The magnetization curve of a spin-(½, ½, 1) Heisenberg strip with three sites and one hexagon per cell

Each cell n ∈ ℤ has spins aₙ, bₙ and cₙ of lengths ½, ½ and 1 (ħ = 1), and

H = H₀ − h Sᶻ_total, with H₀ = Σₙ [aₙ·bₙ + aₙ·cₙ + cₙ·aₙ₊₂ + bₙ·bₙ₊₁].

Bound M, the ground state's Sᶻ per cell, for h ≥ 0.

Bounds on energies, M and h are rounded outwards (lower ones down, upper ones up). Widths come from the printed bounds.

Let e(h) be the ground-state energy per cell. At h = 2.4, the translates of

K = 0.7 a₁·b₁ + 0.3 a₂·b₂ + 0.95 a₁·c₁ + 0.05 a₂·c₂ + c₁·a₃ + b₁·b₂ − 1.2 aᶻ₁ − 0.15 aᶻ₂ − 1.05 aᶻ₃ − 1.35 bᶻ₁ − 1.05 bᶻ₂ − 2.35 cᶻ₁ − 0.05 cᶻ₂

add up to H. The lowest sectors of K begin at −3.990 for total Sᶻ = ½ (66 states), −4.046 for 3/2 (47), −4.052 for 5/2 (23) and −3.911 for 7/2 (7). So e(2.4) ≥ −4.052.

Below, L ≤ e comes in the same way from clusters of up to ten spins, with optimized weights. These are separate certificates, which are not printed, and L(2.4) = −4.004 improves on the bound from K. A matrix-product state with ⟨H₀⟩ ≤ ε and magnetization m (both rounded safely) gives e ≤ U = ε − hm, rounded up. Reversing all spins shows that M ≥ 0 for h > 0. A ground state at h is a trial state at h′, so (h′ − h)M ≤ U(h) − L(h′), and the best h′ on each side gives the last column. A cluster certificate proves M = 2 for h > 3.533.

h | ε | m | U | L | proved M
0 | −2.0636 | 0 | −2.0636 | −2.145 | within ±0.67
0.3 | −2.0062 | 0.5335 | −2.1662 | −2.28 | 0.07 to 0.81
0.6 | −1.9604 | 0.6395 | −2.3441 | −2.465 | 0.33 to 0.88
0.9 | −1.8983 | 0.7222 | −2.5482 | −2.671 | 0.44 to 0.96
1.2 | −1.7934 | 0.8214 | −2.779 | −2.888 | 0.55 to 1.03
1.5 | −1.5469 | 1 | −3.0469 | −3.13 | 0.64 to 1.07
1.8 | −1.5469 | 1 | −3.3469 | −3.41 | 0.76 to 1.10
2.1 | −1.5469 | 1 | −3.6469 | −3.701 | 0.86 to 1.18
2.4 | −1.453 | 1.0393 | −3.9473 | −4.004 | 0.90 to 1.34
2.7 | −0.965 | 1.2312 | −4.2892 | −4.349 | 0.98 to 1.50
3 | −0.4062 | 1.4271 | −4.6875 | −4.746 | 1.13 to 1.68
3.3 | 0.3146 | 1.6554 | −5.1482 | −5.189 | 1.34 to 1.84
3.6 | 1.5 | 2 | −5.7 | −5.7 | 2

The trial states stay at m ≈ 1 (1/2 of saturation) from h = 1.5 to 2.1, but with U − L up to 0.0831 there, M is held only loosely. The trial state at h = 1.5 has, averaged over n, ⟨aᶻₙ⟩ = −0.258, ⟨bᶻₙ⟩ = 0.377, ⟨cᶻₙ⟩ = 0.881, ⟨aₙ·bₙ⟩ = −0.452, ⟨aₙ·cₙ⟩ = −0.584, ⟨cₙ·aₙ₊₂⟩ = −0.584 and ⟨bₙ·bₙ₊₁⟩ = 0.073.

At h = 1.8, the rows 1.2 and 2.4 give (−2.888 + 3.3469)/0.6 ≤ M ≤ (−3.3469 + 4.004)/0.6. That interval depends on the cluster (a run of sites in the order a₁, b₁, c₁, a₂, …) as follows. The row a₁…a₃ beats the −4.052 of K on the same cluster, because K has simple weights in place of the optimal ones.

best of up to three clusters of each length, by the sum of both L | L(1.2) | L(2.4) | M(1.8) | width, as a part of saturation | time
c₁…b₃ | −3.396 | −4.364 | 0 to 1.70 | 85% | 0.09 s
a₁…a₃ | −3.063 | −4.049 | 0.47 to 1.18 | 36% | 0.3 s
c₁…a₄ | −2.973 | −4.04 | 0.62 to 1.16 | 27% | 0.8 s
a₁…c₃ | −2.891 | −4.008 | 0.75 to 1.11 | 18% | 1 s
first table (up to 10 spins) | −2.888 | −4.004 | 0.76 to 1.10 | 17% | 3 s

The rounded table can't prove an exactly flat plateau, but it limits how wide one can be. A state of magnetization M has ⟨H₀⟩ ≥ L + hM for every row of the first table. To be a ground state it must lie at or below every trial energy, which is possible only between the fields listed here for chosen values of M.

M | ⟨H₀⟩ ≥ | lowest h | highest h
0 | −2.145 | 0 | (−2.0062 + 2.145)/0.5335 ≤ 0.27
1 | −1.601 | (−1.601 + 1.7934)/(1 − 0.8214) ≥ 1.07 | (−0.965 + 1.601)/(1.2312 − 1) ≤ 2.76